Three-index conditions on a few orbitals: SnN at 4 Å, (7e, 7o)

The bond is stretched from 1.98 to 4 Å. H is the Coulomb Hamiltonian of 7 electrons in the 7 natural orbitals of a ²B₁ CASSCF/def2-SVP (core potential on Sn) solution, with 11 inner orbitals (6 a₁, 1 a₂, 2 b₁, 2 b₂) kept full. This finite model is defined by its integrals in double precision, and its lower bounds say nothing about the continuum.

Orbitals (C2v labels; main atomic weights):
1 (a₁): Sn 5sσ
2 (a₁): σ; N 2p 52%, Sn 5p 48%
3 (b₂): π; N 2p 50%, Sn 5p 50%
4 (b₁): N 2pπ
5 (b₂): π*; Sn 5p 50%, N 2p 50%
6 (a₁): σ*; Sn 5p 51%, N 2p 48%
7 (b₁): Sn 5pπ

The determinant Φ with occupations |2221000⟩ and unpaired spins up lies at −267.2869 hartree. E is H's lowest doublet eigenvalue, in millihartree (mEh) from there, and −E will be called the correlation energy. On which orbitals must T1 and T2′ be imposed to mend the DQG lower bound?

Energy bounds are rounded outwards (lower ones down, upper ones up). The gaps and percentages that follow come from the printed numbers.

⟨H⟩ is linear in the one- and two-electron density matrices (the moments), so its minimum under conditions that every state obeys is a lower bound, here certified in interval arithmetic. The minimizing moments are called the optimum. With annihilators a, occupations n = a†a and their total N, ⟨B†B⟩ ≥ 0 for any linear combination B of monomials aa (D), a†a† (Q) or a†a (G). For aaa (T1) or a†aa (T2), the three-electron terms cancel in ⟨B†B + BB†⟩ ≥ 0. T2′ is ⟨B†B + CC†⟩ ≥ 0, where C is of type a†aa and B adds single annihilators to it. With S_z = S = 1/2, the sum rules are ⟨X(N↑ − 4)⟩ = ⟨X(N↓ − 3)⟩ = ⟨XS₊⟩ = 0 for X = 1 or a†a.

Full CI (196 ²B₁ functions) gives a state Ψ with the leading weights |2221000⟩ 0.165, |2111110⟩ 0.155, |2201200⟩ 0.148, |2211100⟩ 0.104, |2021020⟩ 0.101, |2001220⟩ 0.093 and occupations 1.967, 1.163, 1.033, 1.000, 0.967, 0.837, 0.033. With such a weight, Φ may lie well above the Hartree–Fock determinant, which would make relative gaps look smaller. Ψ proves E ≤ −390.7012 and is numerically exact, so a lower bound's gap to that is its own slack. DQG gives E ≥ −395.09 in 0.6 s, a gap of 4.3888 mEh, or 1.1% of the correlation energy.

Restricted to k orbitals, T1 and T2′ are matrices with one row for each operator, or C(2k,3) + 2k C(2k,2) + 2k rows. The DQG optimum, with (uncertified) occupations 1.945, 1.197, 1.055, 1.001, 0.946, 0.802, 0.055, violates them by over 10⁻⁵ on 18 of the 21 pairs, 35 of the 35 triples and 35 of the 35 quadruples of orbitals. An eigenvalue is the least value of a condition's mean square over B with coefficients of norm 1. Each line below adds the conditions on one of the most violated sets to DQG, or on all sets of a size at once, as separate matrices.
orbitals | rows | lowest eigenvalue | E ≥ | DQG gap closed
{4,7} | 32 | −0.0091 | −395.08 | 0.2%
{1,4} | 32 | −0.0058 | −395.01 | 1.8%
{3,4,5} | 116 | −0.041 | −395.08 | 0.2%
{2,4,6} | 116 | −0.037 | −394.90 | 4.3%
{2,3,5} | 116 | −0.034 | −395.00 | 2.1%
{2,3,5,6} | 288 | −0.088 | −394.53 | 13%
{2,4,5,6} | 288 | −0.048 | −394.78 | 7.1%
{2,3,4,6} | 288 | −0.046 | −394.82 | 6.2%
{3,4,5,7} | 288 | −0.045 | −394.57 | 12%
all pairs | 672 | – | −394.90 | 4.3%
all triples | 4060 | – | −391.124 | 90%

Now grow the best of those quadruples, 2 [σ], 3 [π], 5 [π*] and 6 [σ*], by adding each time the orbital that exposes the lowest eigenvalue. The DQG optimum violates T1 on the set. Take B₁ = a₅↓a₃↑a₂↓ and B₂ = a₅↑a₃↓a₂↓ (braces are anticommutators).
rounded mean of | Ψ | DQG
{B₁†, B₁} = n₂↓n₃↑n₅↓ + (1−n₂↓)(1−n₃↑)(1−n₅↓) = 1 − n₂↓ − n₃↑ − n₅↓ + n₂↓n₃↑ + n₂↓n₅↓ + n₃↑n₅↓ | 0.056 | 0.163
{B₂†, B₂} = n₂↓n₃↓n₅↑ + (1−n₂↓)(1−n₃↓)(1−n₅↑) | 0.054 | 0.012
{B₁†, B₂} = [n₂↓ + (1−n₂↓)]a†₃↑a†₅↓a₅↑a₃↓ = a†₃↑a†₅↓a₅↑a₃↓ | 0.055 | 0.087
For B = B₁ − 2B₂, the last column gives ⟨B†B + BB†⟩ = 0.163 + 4×0.012 − 4×0.087 = −0.137, against 0.052 in Ψ.
The DQG optimum violates T2′ on the set. Take B₁ = a†₆↓a₅↓a₃↑ and B₂ = a†₆↓a₅↑a₃↓.
rounded mean of | Ψ | DQG
{B₁†, B₁} = n₃↑n₅↓(1−n₆↓) + (1−n₃↑)(1−n₅↓)n₆↓ = n₆↓ + n₃↑n₅↓ − n₃↑n₆↓ − n₅↓n₆↓ | 0.056 | 0.164
{B₂†, B₂} = n₃↓n₅↑(1−n₆↓) + (1−n₃↓)(1−n₅↑)n₆↓ | 0.054 | 0.010
{B₁†, B₂} = [(1−n₆↓) + n₆↓]a†₃↑a†₅↓a₅↑a₃↓ = a†₃↑a†₅↓a₅↑a₃↓ | 0.055 | 0.087
For B = B₁ − 2B₂, the last column gives ⟨B†B + BB†⟩ = 0.164 + 4×0.010 − 4×0.087 = −0.144, against 0.052 in Ψ. With 288 rows on {2,3,5,6} (0.8 s), E ≥ −394.53: 13% of the DQG gap is closed.

Adding orbital 1, 4 or 7 would expose an eigenvalue of −0.024, −0.032 or −0.019, so 4 [N 2pπ] is next. The previous optimum violates T1 on the enlarged set. Take B₁ = a₄↓a₂↓a₂↑ and B₂ = a₆↓a₄↑a₂↓.
rounded mean of | Ψ | optimum
{B₁†, B₁} = n₂↑n₂↓n₄↓ + (1−n₂↑)(1−n₂↓)(1−n₄↓) = 1 − n₂↑ − n₂↓ − n₄↓ + n₂↑n₂↓ + n₂↑n₄↓ + n₂↓n₄↓ | 0.289 | 0.277
{B₂†, B₂} = n₂↓n₄↑n₆↓ + (1−n₂↓)(1−n₄↑)(1−n₆↓) | 0.157 | 0.128
{B₁†, B₂} = −[n₂↓ + (1−n₂↓)]a†₂↑a†₄↓a₆↓a₄↑ = −a†₂↑a†₄↓a₆↓a₄↑ | −0.204 | −0.206
In the last column the cross term's size exceeds the Cauchy–Schwarz limit √(0.277×0.128) = 0.188. For B = 2B₁ + 3B₂, ⟨B†B + BB†⟩ = 4×0.277 + 9×0.128 − 12×0.206 = −0.212, against 0.121 in Ψ.
The previous optimum violates T2′ on the enlarged set. Take B₁ = a†₄↓a₅↓a₅↑ and B₂ = a†₄↑a₅↑a₃↑.
rounded mean of | Ψ | optimum
{B₁†, B₁} = (1−n₄↓)n₅↑n₅↓ + n₄↓(1−n₅↑)(1−n₅↓) = n₄↓ − n₄↓n₅↑ − n₄↓n₅↓ + n₅↑n₅↓ | 0.324 | 0.318
{B₂†, B₂} = n₃↑(1−n₄↑)n₅↑ + (1−n₃↑)n₄↑(1−n₅↑) | 0.166 | 0.143
{B₁†, B₂} = −[n₅↑ + (1−n₅↑)]a†₄↑a†₅↓a₄↓a₃↑ = −a†₄↑a†₅↓a₄↓a₃↑ | −0.220 | −0.230
In the last column the cross term's size exceeds the Cauchy–Schwarz limit √(0.318×0.143) = 0.213. For B = 2B₁ + 3B₂, ⟨B†B + BB†⟩ = 4×0.318 + 9×0.143 − 12×0.230 = −0.201, against 0.150 in Ψ. With 580 rows on {2,3,4,5,6} (1.1 s), E ≥ −394.27: 19% of the DQG gap is closed.

Adding orbital 1 or 7 would expose an eigenvalue of −0.024 or −0.024, so 1 [Sn 5sσ] is next. The previous optimum violates T1 on the enlarged set. Take B₁ = a₆↓a₂↓a₁↑ and B₂ = a₆↓a₆↑a₂↓.
rounded mean of | Ψ | optimum
{B₁†, B₁} = n₁↑n₂↓n₆↓ + (1−n₁↑)(1−n₂↓)(1−n₆↓) = 1 − n₁↑ − n₂↓ − n₆↓ + n₁↑n₂↓ + n₁↑n₆↓ + n₂↓n₆↓ | 0.0544 | 0.0540
{B₂†, B₂} = n₂↓n₆↑n₆↓ + (1−n₂↓)(1−n₆↑)(1−n₆↓) | 0.0001 | 0.0007
{B₁†, B₂} = −[n₂↓n₆↓ − (1−n₂↓)(1−n₆↓)]a†₁↑a₆↑ = (1 − n₂↓ − n₆↓)a†₁↑a₆↑ | 0.0004 | 0.0138
In the last column the cross term's size exceeds the Cauchy–Schwarz limit √(0.0540×0.0007) = 0.0061. For B = B₁ − 3B₂, ⟨B†B + BB†⟩ = 0.0540 + 9×0.0007 − 6×0.0138 = −0.0225, against 0.0529 in Ψ.
The previous optimum violates T2′ on the enlarged set. Take B₁ = n₁↑a₃↑, B₂ = n₁↓a₃↑ and B₃ = a†₁↓a₅↓a₁↑.
rounded mean of | Ψ | optimum
{B₁†, B₁} = n₁↑n₃↑ + n₁↑(1−n₃↑) = n₁↑ | 0.984 | 0.973
{B₂†, B₂} = n₁↓n₃↑ + n₁↓(1−n₃↑) | 0.984 | 0.973
{B₃†, B₃} = n₁↑(1−n₁↓)n₅↓ + (1−n₁↑)n₁↓(1−n₅↓) | 0.000 | −0.002
{B₁†, B₂} = n₁↑n₁↓n₃↑ + n₁↑n₁↓(1−n₃↑) = n₁↑n₁↓ | 0.983 | 0.973
{B₁†, B₃} = −a†₁↓a₅↓a₁↑a†₁↑a†₃↑a₁↑ = a†₁↓a†₃↑a₅↓a₁↑ | 0.000 | 0.008
{B₂†, B₃} = −a†₁↓a†₃↑a₁↓a†₁↓a₅↓a₁↑ = −a†₁↓a†₃↑a₅↓a₁↑ | 0.000 | −0.008
The last column's −0.002 for B₃ is already impossible, and the cross terms make it worse. For B = B₁ − B₂ − B₃, ⟨B†B + BB†⟩ = 0.973 + 0.973 − 0.002 − 2×0.973 − 2×0.008 − 2×0.008 = −0.034, against 0.002 in Ψ. With 1,024 rows on {1,2,3,4,5,6} (2.6 s), E ≥ −391.448: 83% of the DQG gap is closed.

Orbital 7 [Sn 5pπ] comes last. With 1,652 rows on {1,2,3,4,5,6,7} (5.7 s), E ≥ −390.7336: 99.3% of the DQG gap is closed, and 0.0324 mEh (0.0083% of the correlation energy) is left.

So 6 of the 7 orbitals, with 62% of the rows, bring 84% of what all 7 gain.